An acceptor in a spherical valence band

The Luttinger parameters are γ₁ = 1 and γ₂ = γ₃ = 0.3. With spin-3/2 matrices J, in effective atomic units, H = 0.875p² − 0.3(p·J)² − 1/r. Enclose E, the lowest level with total angular momentum F = 5/2 and odd parity, in the 3D continuum.

Bounds are rounded outwards (lower ones down, upper ones up), and each ε up to which W ≥ 0 is proved is rounded down. Gaps and percentages come from the printed numbers.

The bands' inverse masses are 0.4 and 1.6. The kinetic energy is ½p·Gp for a 12×12 matrix G, whose symmetric choice has eigenvalues −0.2 (×4), 1.3 (×6) and 2.5 (×2). The momenta commute, so 0.6iε_abc J_c can be added to G_ab for free, which makes them 0.4 (×10) and 4 (×2).

The kinetic energy is at least 0.2p², and the sector's lowest Coulomb level has n = 2, so E ≥ −1/(2·0.4·2²) ≥ −0.3125. From above, the trial function r e^(−λr) with nℓ = 2p has ⟨H⟩ = 0.56λ² − 0.5λ, and λ = 0.45 gives E ≤ −0.1116.

To prove E ≥ ε, show that H − ε has no negative eigenvalue. For a share t of the kinetic energy, write H − ε = [t(p² + λ²)/2 − 1/r] + W. The bracket is diagonal in the Sturmians, which are Coulomb functions with the common exponent λ and ⟨1/r⟩ = 1. Its entries are tλn − 1, with n = radial nodes + ℓ + 1, so only the first few are negative. W is a sum of squares ‖Xψ‖². Projecting each Xψ on a few Sturmians can only lower it, and leaves a finite matrix (Bazley–Fox).

Take t = 0.39, λ = 0.98 and ε = −0.1873, so that W = ½p·(G − 0.39)p + 0.000022. Drop the last term, which is positive. Let c₁ to c₈ be ψ's coefficients on (nℓ) = 2p, 3p, 4p, 4f, 5p, 5f, 6p, 6f. The bracket is nonnegative on all others, and on these it gives
  −0.2356c₁² + 0.1466c₂² + 0.5288c₃² + 0.5288c₄² + 0.911c₅² + 0.911c₆² + 1.2932c₇² + 1.2932c₈².
Projected on n ≤ 5, the term in p·(G − t)p adds
  0.7027(c₁ + 0.4548c₂ − 0.1145c₃ + 1.132c₄ − 0.2023c₅ + 0.5001c₆ − 0.1071c₇ + 0.2122c₈)²
  + 0.8133(c₂ + 0.4437c₃ − 0.07797c₄ − 0.4449c₅ + 1.100c₆ − 0.2354c₇ + 0.4665c₈)²
  + 0.7528(c₃ − 0.1757c₄ + 0.005152c₅ − 0.001358c₆ − 0.5306c₇ + 1.052c₈)²
  + 0.03137(c₄ + 0.2399c₆ − 0.05356c₈)²
  + 0.009122(c₅ − 0.2636c₆ + (2√7/7)c₇ − 0.5592c₈)²
  + 0.02480(c₆ + (√2/3)c₈)²
  + 0.002450(c₇)²
  + 0.01863(c₈)².
The sum has the diagonal 0.467, 1.11, 1.45, 1.49, 1.11, 2.10, 1.57, 2.36. Eliminating c₈ down to c₁ gives the pivots 2.36, 1.45, 1.98, 1.00, 1.43, 0.964, 0.505, 0.012. With no negative pivots, E ≥ −0.1873.

Now every square is projected on n ≤ N + 1. The upper bound is Rayleigh–Ritz's on n ≤ N, with its own λ, and both are checked in interval arithmetic.
N | functions | λ | t | lower | upper | gap/binding | seconds, given λ
2 | 1 | 1 | 0.38 | −0.1901 | −0.111 | 0.43 | 0.05
3 | 2 | 0.95 | 0.398 | −0.1876 | −0.111 | 0.42 | 0.04
4 | 4 | 0.95 | 0.398 | −0.18365 | −0.1813 | 0.013 | 0.04
6 | 8 | 0.95 | 0.398 | −0.18311 | −0.18268 | 0.0024 | 0.04
8 | 12 | 0.95 | 0.398 | −0.182983 | −0.182898 | 4.6e-4 | 0.05
11 | 18 | 1.5 | 0.16 | −0.182937 | −0.1829197 | 9.5e-5 | 0.05
15 | 26 | 1.5 | 0.16 | −0.1829265 | −0.18292392 | 1.4e-5 | 0.05
21 | 38 | 2 | 0.091 | −0.18292449 | −0.182924271 | 1.2e-6 | 0.05
29 | 54 | 2.5 | 0.058 | −0.182924340 | −0.182924321 | 1.0e-7 | 0.07
The binding energy obeys 0.182924321 ≤ −E ≤ 0.182924340, and relative gaps use its lower end. The earlier lower bounds fall short of the best upper one by 71% (heaviest mass) and 2.4% (the worked projection).

At N = 15 and λ = 1.5, a small t leaves more Sturmians with tλn < 1, and a large t makes W ≥ 0 fail sooner:
t | 1/(tλ) | W ≥ 0 is proved up to ε = | lower
0.02 | 33.3 | −0.0225 | none found
0.04 | 16.7 | −0.0450 | −0.1829285
0.09 | 7.41 | −0.1013 | −0.1829274
0.16 | 4.17 | −0.1800 | −0.1829265
0.27 | 2.47 | −0.3038 | −0.304

The best Ritz function's moments (uncertified), with the first trial's in brackets, are ⟨1/r⟩ ≈ 0.366 (0.225), ⟨r⟩ ≈ 3.54 (5.56) and ⟨p²⟩ ≈ 0.779 (0.203). The weights of ℓ = 1 and 3 are 0.7008 and 0.2992.

Other levels, bounded the same way:
sector | level | lower | upper | level − E ≥ | ≤
F = 3/2, even | 1 | −0.75149 | −0.75145 | −0.56857 | −0.56852
F = 3/2, odd | 1 | −0.29003 | −0.29000 | −0.10711 | −0.10707
F = 5/2, even | 1 | −0.12670 | −0.12669 | 0.05622 | 0.05624

Varying a factor on γ₂ and γ₃:
factor | binding at least | at most
0.3 | 0.12507 | 0.12509
0.6 | 0.13591 | 0.13593
0.9 | 0.16530 | 0.16532
1 | 0.18292 | 0.18293